A ladder of bounds on the lowest ¹A₁, ³B₂ and ¹B₂ levels of Be₃¹⁰⁺ (isosceles triangle with apex angle 120°, R = 1.25 bohr)

Two electrons move in the continuum around fixed nuclei: Be(1) and Be(3) are each a distance R from Be(2), at an angle of 120°, where R = 1.25. In atomic units Ĥ = h₁ + h₂ + 1/r₁₂, with h = −∇²/2 − 4/r_Be(1) − 4/r_Be(2) − 4/r_Be(3). Energies omit the nuclear repulsion, 2·16/1.25 + 16/2.165 ≈ 32.990. The point group is C2v, with Be(1) at (0, 1.08, −0.21), Be(2) at (0, 0, 0.42) and Be(3) at (0, −1.08, −0.21). In each of the sectors ¹A₁ (totally symmetric), ³B₂ (transforming like y) and ¹B₂, the levels are E₀ ≤ E₁ ≤ …, with each multiplet counted once. Enclose E₀.

Bounds are rounded outwards (lower ones and ρ down, upper ones up). Percentage gaps come from the printed numbers.

The simplest bound unites the centres. With the hydrogen-like g_A = −∇²/2 − 12/r_A, h = (1/3)g_Be(1) + (1/3)g_Be(2) + (1/3)g_Be(3), so dropping the repulsion and filling each g's shells gives at least −144 for singlets (1s²) and −90 for triplets (1s 2s). The states of h below −4.63 are counted by the eigenvalues above 1 of its Birman–Schwinger kernel. Expanding that in 1518 Sturmians, with a bound on the rest, shows that eigenvalue number 16 is at most 0.97, so there are only 15: 7×a₁ + 4×b₂ + 3×b₁ + a₂. Gaussian orbitals |i⟩ approximate those, and 5×a₁ + 2×b₁ + 4×b₂ + a₂ more allow for correlation. Bounds on their residuals prove h ≥ Σ eᵢ|i⟩⟨i| − 4.63(1 − P), where P projects on all 27. These are the main ones used below, with their radius about the centre of charge, their mean inverse distance from each kind of centre (which shows where they sit) and their e:

orbital | √⟨r²⟩ | ⟨1/r_Be(1)⟩ | ⟨1/r_Be(2)⟩ | e
1a₁ | 0.637 | 0.93 | 3.62 | −14.570
1b₂ | 1.14 | 2.21 | 0.84 | −13.129
2a₁ | 1.11 | 2.12 | 1.27 | −12.909
3a₁ | 0.949 | 0.94 | 1.23 | −7.927
2b₂ | 1.1 | 1.01 | 1.32 | −7.438

¹A₁ has 12·13/2 (a₁⊗a₁) + 8·9/2 (b₂⊗b₂) + 5·6/2 (b₁⊗b₁) + 2·3/2 (a₂⊗a₂) = 132 configurations. ³B₂ has 12·8 (a₁⊗b₂) + 5·2 (b₁⊗a₂) = 106 configurations. ¹B₂ has 12·8 (a₁⊗b₂) + 5·2 (b₁⊗a₂) = 106 configurations. Without repulsion a configuration has its bare energy, the sum of its e. A state with an electron outside P is only known to lie above −14.570 − 4.63 = −19.200, a ceiling on every bound from these orbitals. Bazley's projection restores part of the repulsion: by Cauchy–Schwarz, 1/r₁₂ is at least the operator that is (Q r₁₂ Q)⁻¹ on a set Q of configurations and 0 elsewhere, so that replacement lowers every level.

Alone in Q, a configuration is lifted by 1/⟨r₁₂⟩, which is less than its true ⟨1/r₁₂⟩, while the others stay at their bare energies. The lowest few are:

sector | configuration | bare | ⟨r₁₂⟩ | bare + 1/⟨r₁₂⟩ | ⟨1/r₁₂⟩
¹A₁ | (1a₁)² | −14.570 − 14.570 = −29.140 | 0.6758 | −27.66 | 2.17
¹A₁ | 1a₁ 2a₁ | −14.570 − 12.909 = −27.479 | 1.154 | −26.61 | 1.32
¹A₁ | (1b₂)² | −13.129 − 13.129 = −26.258 | 1.337 | −25.51 | 1.48
¹A₁ | (2a₁)² | −12.909 − 12.909 = −25.818 | 1.336 | −25.07 | 1.40
³B₂ | 1a₁ 1b₂ | −14.570 − 13.129 = −27.699 | 1.375 | −26.97 | 0.799
³B₂ | 1b₂ 2a₁ | −13.129 − 12.909 = −26.038 | 2.037 | −25.55 | 0.529
³B₂ | 1a₁ 2b₂ | −14.570 − 7.438 = −22.008 | 1.099 | −21.10 | 1.09
³B₂ | 1b₂ 3a₁ | −13.129 − 7.927 = −21.056 | 1.382 | −20.33 | 0.851
¹B₂ | 1a₁ 1b₂ | −14.570 − 13.129 = −27.699 | 1.186 | −26.86 | 1.03
¹B₂ | 1b₂ 2a₁ | −13.129 − 12.909 = −26.038 | 0.6430 | −24.48 | 2.32
¹B₂ | 1a₁ 2b₂ | −14.570 − 7.438 = −22.008 | 1.018 | −21.03 | 1.36
¹B₂ | 1b₂ 3a₁ | −13.129 − 7.927 = −21.056 | 1.333 | −20.31 | 0.959

With Q made of all configurations of the lowest orbitals (15 s in all), each sector's first two levels are bounded as follows:

orbitals | size of Q in ¹A₁ | E₀ ≥ | E₁ ≥ | size of Q in ³B₂ | E₀ ≥ | E₁ ≥ | size of Q in ¹B₂ | E₀ ≥ | E₁ ≥
1 | 1 | −27.661 | −27.479 | 0 | −27.699 | −26.038 | 0 | −27.699 | −26.038
2 | 2 | −27.651 | −27.479 | 1 | −26.972 | −26.038 | 1 | −26.856 | −26.038
3 | 4 | −27.618 | −26.352 | 2 | −26.960 | −25.529 | 2 | −26.833 | −24.300
4 | 7 | −27.612 | −26.338 | 3 | −26.957 | −25.527 | 3 | −26.833 | −24.287
6 | 10 | −27.601 | −26.334 | 6 | −26.943 | −25.518 | 6 | −26.814 | −24.257
9 | 20 | −27.574 | −26.282 | 11 | −26.940 | −25.517 | 11 | −26.809 | −24.240
15 | 45 | −27.570 | −26.269 | 31 | −26.934 | −25.511 | 31 | −26.798 | −24.189
21 | 79 | −27.528 | −26.225 | 62 | −26.926 | −25.509 | 62 | −26.788 | −24.150
27 | 132 | −27.497 | −26.160 | 106 | −26.920 | −25.504 | 106 | −26.776 | −24.011

For a normalized ψ of K symmetrized correlated Gaussians, λ = ⟨Ĥ⟩ is an upper bound and r = (Ĥ − λ)ψ is the residual. If λ < ρ ≤ E₁, then (Ĥ − E₀)(Ĥ − ρ) ≥ 0, which gives Temple's E₀ ≥ λ − ‖r‖²/(ρ − λ). Even with half its kinetic energy, h is certified to stay above −27. So with T the electrons' kinetic energy and any s > 0, Ĥ + c ≥ (T + s)/2 for c = 54 + s/2. Dividing the product by Ĥ + c discounts the residual's short wavelengths, and gives the weighted bound E₀ ≥ λ − μ(ρ + c)/(ρ − λ) for a certified μ ≥ 2⟨r|(T + s)⁻¹|r⟩. Both norms are rounded up far enough to cover the rounding of λ.

¹A₁ has ρ = −26.16, s = 10 and c = 59:

K | λ | ‖r‖² | μ | Temple's bound | weighted bound | seconds
4 | −26.764 | 113 | 0.966 | −213.9 | −79.287 | 0.3
8 | −27.225 | 87.4 | 0.293 | −109.3 | −36.260 | 0.7
16 | −27.370 | 58.1 | 0.0914 | −75.4 | −29.851 | 1.4
32 | −27.404 | 31.1 | 0.0163 | −52.5 | −27.835 | 2.9
64 | −27.4105 | 11.4 | 0.00180 | −36.53 | −27.4578 | 7.4
128 | −27.41120 | 4.24 | 0.000129 | −30.80 | −27.41459 | 23
256 | −27.411250 | 1.56 | 1.90×10⁻⁵ | −28.66 | −27.411749 | 81

In the last row ρ − λ = 1.251250, so the weighted bound subtracts 1.90×10⁻⁵·32.84/1.251250 ≤ 0.000499.

³B₂ has ρ = −25.504, s = 10 and c = 59:

K | λ | ‖r‖² | μ | Temple's bound | weighted bound | seconds
4 | −26.395 | 124 | 0.687 | −165.6 | −52.222 | 0.2
8 | −26.780 | 98.5 | 0.260 | −104.0 | −33.606 | 0.5
16 | −26.877 | 56.5 | 0.0570 | −68.1 | −28.268 | 1.0
32 | −26.900 | 24.0 | 0.00623 | −44.1 | −27.050 | 2.4
64 | −26.9024 | 9.19 | 0.000616 | −33.48 | −26.9172 | 7.0
128 | −26.90270 | 3.64 | 6.02×10⁻⁵ | −29.51 | −26.90415 | 22
256 | −26.902729 | 1.42 | 7.83×10⁻⁶ | −27.92 | −26.902917 | 84

In the last row ρ − λ = 1.398729, so the weighted bound subtracts 7.83×10⁻⁶·33.496/1.398729 ≤ 0.000188.

¹B₂ has ρ = −24.011, s = 10 and c = 59:

K | λ | ‖r‖² | μ | Temple's bound | weighted bound | seconds
4 | −26.370 | 125 | 0.673 | −79.4 | −36.353 | 0.2
8 | −26.658 | 84.5 | 0.187 | −58.6 | −29.130 | 0.5
16 | −26.734 | 42.6 | 0.0359 | −42.4 | −27.196 | 1.2
32 | −26.7484 | 21.2 | 0.00606 | −34.50 | −26.8259 | 2.6
64 | −26.75078 | 8.49 | 0.000657 | −29.85 | −26.75918 | 7.5
128 | −26.751028 | 3.44 | 6.29×10⁻⁵ | −28.01 | −26.751832 | 23
256 | −26.751049 | 1.36 | 9.14×10⁻⁶ | −27.248 | −26.751166 | 81

In the last row ρ − λ = 2.740049, so the weighted bound subtracts 9.14×10⁻⁶·34.989/2.740049 ≤ 0.000117.

Here are the lower bounds together. In brackets is each one's gap to the best upper bound, relative to the ionization energy (the ion's ground energy, from a separate trial function, less this level's upper bound: −14.564 + 27.411 = 12.847 for ¹A₁, −14.564 + 26.902 = 12.338 for ³B₂, −14.564 + 26.751 = 12.187 for ¹B₂).

method | ¹A₁ | ³B₂ | ¹B₂
united centres | −144 (908%) | −90 (511%) | −144 (962%)
bare | −29.140 (13%) | −27.699 (6.5%) | −27.699 (7.8%)
Bazley, one configuration | −27.661 (1.9%) | −26.972 (0.56%) | −26.856 (0.86%)
Bazley, 27 orbitals | −27.497 (0.67%) | −26.920 (0.14%) | −26.776 (0.20%)
Temple | −28.66 (9.7%) | −27.92 (8.2%) | −27.248 (4.1%)
weighted | −27.411749 (0.0039%) | −26.902917 (0.0015%) | −26.751166 (0.00096%)
E₀ ∈ | [−27.411749, −27.411250] | [−26.902917, −26.902729] | [−26.751166, −26.751049]

³B₂ − ¹A₁ is in [0.508333, 0.509020], and the first row whose bound on ³B₂ proves that order is "Bazley, one configuration". ¹B₂ − ¹A₁ is in [0.660084, 0.660700], and the first row whose bound on ¹B₂ proves that order is "Bazley, one configuration". Adding at least 32.990 for the centres puts ¹A₁ above 5.578, at least 21.578 above separated ground-state Be³⁺ + Be³⁺ + Be⁴⁺ (−8 − 8 = −16). Adding at least 32.990 for the centres puts ³B₂ above 6.087, at least 22.087 above separated ground-state Be³⁺ + Be³⁺ + Be⁴⁺. The lowest triplet is ³B₂, as the same methods give ³A₁ ≥ −26.658, ³B₁ ≥ −21.346 and ³A₂ ≥ −20.200. The last trial functions have these means, which are not bounds (Σ runs over the electrons, and equivalent centres are averaged):

state | kinetic energy | r₁₂ | 1/r₁₂ | Σ1/r_Be(1) | Σ1/r_Be(2)
¹A₁ | 13.237 | 1.09 | 1.275 | 2.573 | 5.334
³B₂ | 15.165 | 1.44 | 0.766 | 3.223 | 4.262
¹B₂ | 15.799 | 1.27 | 0.880 | 3.065 | 4.727